Band gap of a local-pseudopotential model of virtual-crystal GaAs0.2Sb0.8 in the zincblende structure

The lattice is face-centred cubic (F4̄3m), with a = 6.02 Å. In conventional axes, a primitive cell has Ga at (0, 0, 0), and As0.2Sb0.8 at (1/4, 1/4, 1/4). Reciprocal vectors G = (h, j, l) have integer entries that are all even or all odd, and a position τ has phase G·τ = 2π(hτ₁ + jτ₂ + lτ₃).

In eV, an electron has H = 4.15 |k + G|² + V, where |G|² = h² + j² + l², with no spin–orbit coupling and no cutoff on G. V(G) is the mean of w exp(−iG·τ) over the two atoms' positions τ. The model's form factors w vanish except at these G and their images under symmetry:

G | G² | w of Ga | w of As0.2Sb0.8
(1, 1, 1) | 3 | −2.17 | −3.86
(2, 0, 0) | 4 | −1.53 | −2.89
(2, 2, 0) | 8 | 0.34 | −0.27
(3, 1, 1) | 11 | 0.84 | 0.57

The lowest four bands Eₙ(k) are filled. Bound the gap Δ = min E₅(k) − max E₄(k) over the whole zone.

Bounds on V, |k| and the bands are rounded outwards (lower ones down, upper ones up), and scaled squared distances up. Unless stated otherwise, percentages and bounds on Δ come from the printed numbers.

Each species' structure factor gives the Fourier coefficients:

G | count | Σ exp(−iG·τ), Ga | Σ exp(−iG·τ), As0.2Sb0.8 | V(G)
(1, 1, 1) | 8 | 1 | i | −1.085 − 1.93i
(2, 0, 0) | 6 | 1 | −1 | 0.68
(2, 2, 0) | 12 | 1 | 1 | 0.035
(3, 1, 1) | 24 | 1 | −i | 0.42 − 0.285i

With their counts, the sizes add up to about 34.4, and subdividing the cell proves V ≥ −15.9. Symmetry and time reversal leave 1/48 of the zone, a polyhedron with corners Γ = (0, 0, 0), L = (1/2, 1/2, 1/2), X = (1, 0, 0), U = (1, 1/4, 1/4), K = (3/4, 3/4, 0) and W = (1, 1/2, 0). There |k| ≤ 1.119, so beyond a cutoff H ≥ d(G) = 4.15(|G| − 1.119)² − 15.9. Once every d exceeds 13, the Ritz matrix minus Σ V|G⟩⟨G|V/(d − 13) over omitted waves (Schur) is a lower matrix, whose levels below 13 eV are lower bounds. Where a coarse search puts the edges, the two matrices give:

waves | next G² | least d | E₄ at Γ | E₅ at Γ
27 | 11 | 4 | ≤ 7.75, no lower bound | ≤ 8.58, no lower bound
59 | 16 | 19 | [7.13, 7.35] | [8.03, 8.24]
137 | 27 | 53 | [7.293, 7.306] | [8.1960, 8.2049]
283 | 43 | 107 | [7.300679, 7.300743] | [8.201277, 8.201326]

With 283 waves, the main points of the zone have these levels.

k | levels for V = 0 | lower bands, roughly | E₄ | E₅
Γ | 0, 12.45 (×8) | −3.6, 7.3, 7.3 | [7.30, 7.31] | [8.20, 8.21]
L | 3.11 (×2), 11.41 (×6) | −2.5, 2.2, 6.6 | [6.56, 6.57] | [8.91, 8.92]
X | 4.15 (×2), 8.30 (×4) | −2.0, 2.1, 5.5 | [5.47, 5.48] | [9.28, 9.29]
W | 5.19 (×4), 13.49 (×4) | −2.0, 2.3, 4.8 | [5.01, 5.02] | [11.96, 11.97]
U | 4.67 (×3), 8.82 (×2) | −2.1, 2.2, 4.6 | [5.77, 5.78] | [9.80, 9.81]

In between, H(k) − 4.15|k|² is affine in k. So on a tetrahedron, the top Ritz value in the centre's four valence states is convex, and its corner values bound E₄ from above. For E₅, add to the lower matrix a large multiple of the projector on the centre's four lowest states. That has rank four, so the least eigenvalue μ is still at most E₅. For any point c, μ − 4.15|k − c|² is concave in k, so its least value at the corners bounds the whole cell. With rounded entries, twelve tetrahedra give E₅ ≥ 7.82:

corners (worst 6 cells) | μ there | c | 4.15 × squared distance to c | least difference
Γ, (1/2, 0, 0), (1/2, 1/8, 1/8), (1/2, 1/4, 0) | 7.82, 9.81, 10.15, 10.55 | Γ | 0, 1.04, 1.17, 1.30 | 7.82
Γ, (1/4, 1/4, 1/4), (1/2, 1/8, 1/8), (1/2, 1/4, 0) | 7.84, 8.92, 10.16, 10.59 | Γ | 0, 0.78, 1.17, 1.30 | 7.84
Γ, (1/4, 1/4, 1/4), (3/8, 3/8, 0), (1/2, 1/4, 0) | 7.85, 8.98, 10.41, 10.76 | Γ | 0, 0.78, 1.17, 1.30 | 7.85
(1/2, 1/4, 0), L, U, W | 10.65, 8.11, 9.37, 11.50 | (0.55, 0.48, 0.48) | 1.19, 0.02, 1.28, 1.80 | 8.09
(1/2, 1/4, 0), L, K, W | 10.62, 8.12, 9.44, 11.50 | (0.52, 0.52, 0.46) | 1.19, 0.01, 1.32, 1.84 | 8.11
(1/2, 1/8, 1/8), L, U, (1/2, 1/4, 0) | 10.16, 8.21, 9.46, 10.53 | (0.55, 0.48, 0.48) | 1.06, 0.02, 1.28, 1.19 | 8.18

Conversely, E₄ ≥ 7.300679 at Γ and E₅ ≤ 8.201326 there too, so Δ ≤ 0.900647. The slack is the distance to that, as a share of its size. Now bisect the worst cell repeatedly, each half keeping its parent's bound if that is better. Here the corner values and distances aren't rounded.

tetrahedra | max E₄ ≤ | min E₅ ≥ | Δ ≥ | slack | time
3 + 3 | 10.60 | 7.17 | −3.43 | 481% | 0.9 s
12 + 12 | 8.48 | 7.82 | −0.66 | 173% | 4.1 s
50 + 50 | 7.47 | 8.16 | 0.69 | 23% | 18 s
200 + 200 | 7.3059 | 8.2012 | 0.8953 | 0.59% | 80 s
600 + 200 | 7.30082 | 8.20127 | 0.90045 | 0.022% | 110 s

So 0.90045 ≤ Δ ≤ 0.900647 eV in this model. Before rounding, the cutoff's uncertainty in the two levels behind the upper bound makes up 61% of this interval. Discarding the cells whose bounds rule them out puts the maximum within 0.19 of Γ and the minimum within 0.0017 of Γ, up to symmetry. The direct gap at Γ is at most 8.201326 − 7.300679 = 0.900647, and so within 0.000197 of Δ.

Measured from E₄ at Γ, band 5 at three of these points depends on the form factors as follows.

w set to 0 at | Γ | L | X
no shell | [0.89, 0.91] | [1.60, 1.62] | [1.97, 1.99]
G² = 3 | [0.00, 0.01] | [−0.86, −0.85] | [−3.48, −3.47]
G² = 4 | [0.68, 0.69] | [0.87, 0.88] | [1.02, 1.03]
G² = 8 | [0.78, 0.79] | [1.56, 1.57] | [1.98, 1.99]
G² = 11 | [0.00, 0.01] | [−0.01, 0.00] | [0.95, 0.96]